Glauber dynamics of a lattice gas on the sawtooth chain

Every site of the sawtooth chain (each base site has 2 base bonds and 2 slanted bonds; each tip site has 2 slanted bonds) has a particle (●) or none (○). A configuration's weight has a factor 1/3 per base bond with both ends occupied, 1/4 per slanted bond with both ends occupied and 1/3 per particle on tip sites. At rate 1 each site is redrawn given the rest. Bound the generator's least nonzero decay rate Δ, for all large periodic systems whose length is a multiple of 6 cells.

All bounds and ranges are rounded outwards (lower limits down, upper ones up). The percentage width comes from the printed bounds.

Dobrushin's bound. A one-site difference between two coupled copies heals at rate 1. It spreads to a neighbour no faster than its influence, the total variation by which it changes that neighbour's law. So Δ ≥ 1 − Σ influence. Throughout, outside neighbours are treated as independent, even if shared or adjacent, which only adds cases. A site's law, as one neighbour (the partner) changes, with one row for each value of its odds:
other neighbours | odds ●:○ without the partner | P(●) if the partner is ●, ○ | influence
base site, base bond (largest only):
base ●, slanted ●○ | 1:12 | 1/37, 1/13 | 24/481
base ●, slanted ○○ | 1:3 | 1/10, 1/4 | 3/20
base ○, slanted ●● | 1:16 | 1/49, 1/17 | 32/833
base ○, slanted ●○ | 1:4 | 1/13, 1/5 | 8/65
base ○, slanted ○○ | 1:1 | 1/4, 1/2 | 1/4
base site, slanted bond (largest only):
base ●●, slanted ○ | 1:9 | 1/37, 1/10 | 27/370
base ●○, slanted ● | 1:12 | 1/49, 1/13 | 36/637
base ●○, slanted ○ | 1:3 | 1/13, 1/4 | 9/52
base ○○, slanted ● | 1:4 | 1/17, 1/5 | 12/85
base ○○, slanted ○ | 1:1 | 1/5, 1/2 | 3/10
tip site, slanted bond:
slanted ● | 1:12 | 1/49, 1/13 | 36/637
slanted ○ | 1:3 | 1/13, 1/4 | 9/52
Here weighting base and tip sites 5:4 multiplies each term by the neighbour's weight over the site's, and 1 − max(2·1/4 + (8/5)·9/52, (5/2)·0.3) gives Δ ≥ 29/130.

Pairs. Minus the generator is a sum H of projectors hₓ = 1 − (conditional average over site x), which commute unless adjacent, so H² ≥ H + Σ{h,h′} over bonds. Also {h,h′} ≥ −c(th + h′/t) for any t > 0, with c the two sites' maximal correlation given the rest. The largest distinct values:
bond | their odds without each other | joint weights | c²
base | 1:3, 1:3 | [[1,9], [9,27]] | 54²/(10·36·10·36) = 9/400
base | 1:3, 1:1 | [[1,3], [9,9]] | 18²/(4·18·10·12) = 3/80
base | 1:4, 1:1 | [[1,3], [12,12]] | 24²/(4·24·13·15) = 2/65
base | 1:1, 1:1 | [[1,3], [3,3]] | 6²/(4·6·4·6) = 1/16
slanted | 1:3, 1:3 | [[1,12], [12,36]] | 108²/(13·48·13·48) = 81/2704
slanted | 1:4, 1:3 | [[1,12], [16,48]] | 144²/(13·64·17·60) = 27/1105
slanted | 1:1, 1:12 | [[1,48], [4,48]] | 144²/(49·52·5·96) = 54/3185
slanted | 1:1, 1:3 | [[1,12], [4,12]] | 36²/(13·16·5·24) = 27/520
So c ≤ 1/4 on base bonds and 0.2279 on slanted bonds. Then weighting base and tip sites 5:3 multiplies each term by the neighbour's weight over the site's, and 1 − max(2·1/4 + (6/5)·0.2279, (10/3)·0.2279) gives Δ ≥ 0.226.

The coefficient of h may depend on the other sites, which h leaves alone. An exact check shows {h,h′} + ah + a′h′ ≥ 0 with these a, listed by the site's odds without its partner, for partner ●, ○:
base site, base bond: 1:48 → 0.04, 0.02; 1:12 → 0.15, 0.05; 1:16 → 0.08, 0.04; 1:3 → 0.29, 0.14; 1:4 → 0.23, 0.12; 1:1 → 0.37, 0.2
base site, slanted bond: 1:36 → 0.28, 0.01; 1:9 → 0.34, 0.03; 1:12 → 0.27, 0.03; 1:3 → 0.34, 0.07; 1:4 → 0.28, 0.06; 1:1 → 0.35, 0.12
tip site, slanted bond: 1:12 → 0.32, 0.12; 1:3 → 0.51, 0.32
Over its bonds, a site's a add up, for example, to 2·0.29 + 2·0.03 = 0.64 amid base ●●, slanted ○○ (base); 0.05 + 0.23 + 0.03 + 0.34 = 0.65 amid base ●○, slanted ●○ (base); 0.14 + 0.37 + 2·0.07 = 0.65 amid base ●○, slanted ○○ (base); 2·0.12 + 0.06 + 0.35 = 0.65 amid base ○○, slanted ●○ (base); 2·0.2 + 2·0.12 = 0.64 amid base ○○, slanted ○○ (base); 0.12 + 0.51 = 0.63 amid slanted ●○ (tip); 2·0.32 = 0.64 amid slanted ○○ (tip). The largest possible sum is 0.65, so Δ ≥ 0.35.

Clusters. A semidefinite program shares the products in H² among the bonds and the connected sets of k sites, so that each set's Σb{h,h′} + Σah is ≥ 0 for every boundary. Then Δ ≥ 1 − Σa, summed over the sets that contain a site.
k | shapes | boundary cases | Δ ≥ (each a constant) | Δ ≥ (each a depends on the neighbours) | unknowns in the latter | seconds
2 | 2 | 33 | 0.230 | 0.374 | 28 | 0.06
3 | 4 | 163 | 0.532 | 0.586 | 122 | 0.6
4 | 5 | 448 | 0.562 | 0.594 | 230 | 8
Without the positive products of non-neighbours, k = 4 gives 0.585.

Upper bound. Δ ≤ ⟨H²⟩/⟨H⟩ for any test function. Take Σεₓuₓ, with u = 1, 0 on ●, ○ and ε having phases in multiples of π/3 whose differences have mean cosine −1 on base bonds and 0 on slanted bonds (averaging over the pattern's symmetric images gives every such bond that mean), of size 4:1 on base and tip sites. With dₓ = hₓuₓ, the ratio is 1 + 2Σ_bonds Re(ε*ε′)⟨dd′⟩/Σ_sites |ε|²⟨d²⟩. Each average lies between its extremes over all boundary conditions of a surrounding patch:
patch | ⟨d²⟩ base | ⟨d²⟩ tip | ⟨dd′⟩ base | ⟨dd′⟩ slanted | Δ ≤
7 sites (0.02 s) | 0.17 to 0.198 | 0.115 to 0.126 | 0.0316 to 0.0405 | 0.0245 to 0.0295 | 0.694
10 sites (0.02 s) | 0.174 to 0.183 | 0.119 to 0.125 | 0.0323 to 0.0368 | 0.0253 to 0.0273 | 0.662
14 sites (0.07 s) | 0.179 to 0.181 | 0.1223 to 0.1234 | 0.0335 to 0.0344 | 0.0265 to 0.0269 | 0.645
20 sites (1 s) | 0.1799 to 0.1801 | 0.12273 to 0.12279 | 0.03402 to 0.03407 | 0.02663 to 0.02667 | 0.638
Per cell, the last is 1 + (−32·0.03402)/(16·0.1801 + 0.12279). So 0.594 ≤ Δ ≤ 0.638, a width of 6.9% of the upper bound.